Rabi-coupled bosons on the simple cubic lattice at filling 1/2

Each site of the infinite simple cubic lattice holds any number of bosons a and b, with n = n_a + n_b. A site has 6 neighbours.
H = −Σ_⟨ij⟩ K_ij + Σ u_i, with K_ij = a_i†a_j + b_i†b_j + h.c. and u = 30n_a(n_a − 1) + 30n_b(n_b − 1) + 30n_a n_b − (3/2)(a†b + b†a).
Bound e, the lowest energy per site at mean density ⟨n⟩ = 1/2.

Bounds and percentage ranges are rounded outwards (lower ends down, upper ends up). Gaps and other percentages come from the printed numbers.

Anderson's bound writes H as a sum of overlapping cluster Hamiltonians h, each at least its lowest level. Single bonds need no chemical potential here. Each h conserves N = Σ n, so small N can be diagonalized (levels at or near the minimum are rounded down, to certified floors). For the tail of large N, h is bounded by a sum of one-site floors, since ±K_ij ≤ n_i + n_j, and minimizing over the composition, with a†b + b†a ≤ n, gives u ≥ (45/2)n² − (63/2)n.
A bond has h = −K₁₂ + (1/6)(u₁ + u₂). On |b, b⟩, |a, b⟩, |a, a⟩, |b², 0⟩, |ab, 0⟩, |a², 0⟩ (symmetrized) it is [0, −¼√2, 0, −2, 0, 0; −¼√2, 0, −¼√2, 0, −2, 0; 0, −¼√2, 0, 0, 0, −2; −2, 0, 0, 10, −¼√2, 0; 0, −2, 0, −¼√2, 5, −¼√2; 0, 0, −2, 0, −¼√2, 10]. For N = 0…2 the lowest levels are 0, −1.2501, −1.063. For whole n the floor is 3.75n² − 6.25n ≥ 5n − 7.5 on each end, so h ≥ 5N − 15, which is at least 0 from N = 3 on. So e ≥ 3 × (−1.2501) ≥ −3.751.

For the star of bonds around a site, let h be 0.51u + 1.34n at the centre, plus the mean of 0.49u + 1.23n − 3K over its 6 neighbours. For N = 0…7 the lowest levels are 0, −0.921, −1.292, −1.4538, −1.4547, −1.294, −0.925, −0.005, and none is below 2.272 from there to N = 11. For whole n the floor is 11.475n² − 17.725n ≥ 3n − 9.25 on the centre and 1.8375n² − 2.8675n ≥ 3n − 4.385 on each of 6 tips, so h ≥ 3N − 35.56, which is at least 0.44 from N = 12 on. The stars add up to H with u replaced by u + 2.57n, so e ≥ −1.285 − 1.4547 ≥ −2.740.

Trial states bound e from above. The best Gutzwiller product of one-site states that was found has probabilities P(0), P(1), … ≈ 0.506, 0.488, 0.006, <0.001, … with |⟨a⟩| = 0.40 and |⟨b⟩| = 0.40. From its unrounded amplitudes, on-site energy −0.522 and hopping −1.957 give e ≤ −2.479. Products of clusters of 2 sites, holding 1/6 of the bonds, give −2.491. Those of 4 sites, holding 1/3 of the bonds, give −2.505.

In the table, a cluster's bonds first have equal weights within a class, each with its share of its ends. Then each u, n and bond gets its own weight. The chemical potential is optimized for every entry. Sectors up to the listed N are certified one by one, on symmetric states, which hold the lowest level by Perron–Frobenius. Gaps from the reweighted bounds to −2.505 are relative to T = 1.98, the size of the hopping energy in the cluster product.
clusters | sites | N ≤ | states in the largest sector | e ≥ (equal) | e ≥ (reweighted) | gap | seconds
bonds | 2 | 18 | 670 | −3.751 | −3.751 | 63% | 0.2
pairs of adjacent bonds | 3 | 5 | 136 | −3.067 | −3.067 | 28% | 0.1
4-rings | 4 | 6 | 269 | −3.059 | −3.059 | 28% | 0.08
two 4-rings on one bond | 6, 6 | 9 | 42440 | −2.899 | −2.859 | 18% | 16
stars | 7 | 12 | 28572 | −2.740 | −2.740 | 12% | 8

For the stars, leaving the weights of n or of u unoptimized gives −2.740 or −2.740. With all weights free, also making equivalent sites agree on every P(n) up to n = 4 adds nothing visible. At the reweighted optimum (−2.740) the 7-site cluster has N = 3 and 4 with weights 0.50 and 0.50, and P(n) ≈ 0.506, 0.488, 0.006, <0.001, … on a site of degree 6, against 0.506, 0.488, 0.006, <0.001, … in the cluster product. Thus −2.740 ≤ e ≤ −2.505, and the Gutzwiller bound is too high by 1.3% to 14% of T.

With the hopping scaled by s, using reweighted 4-rings:
s | e ≥ | Gutzwiller e ≤
1/4 | −1.294 | −1.139
1/2 | −1.862 | −1.556
3/4 | −2.451 | −2.003
5/4 | −3.684 | −2.981
3/2 | −4.322 | −3.509
2 | −5.635 | −4.630
As e is concave in s, the true hopping energy at s = 1 is at least (−5.635 + 2.505)/1 = −3.13 and at most (−2.505 + 1.294)/0.75 < −1.614.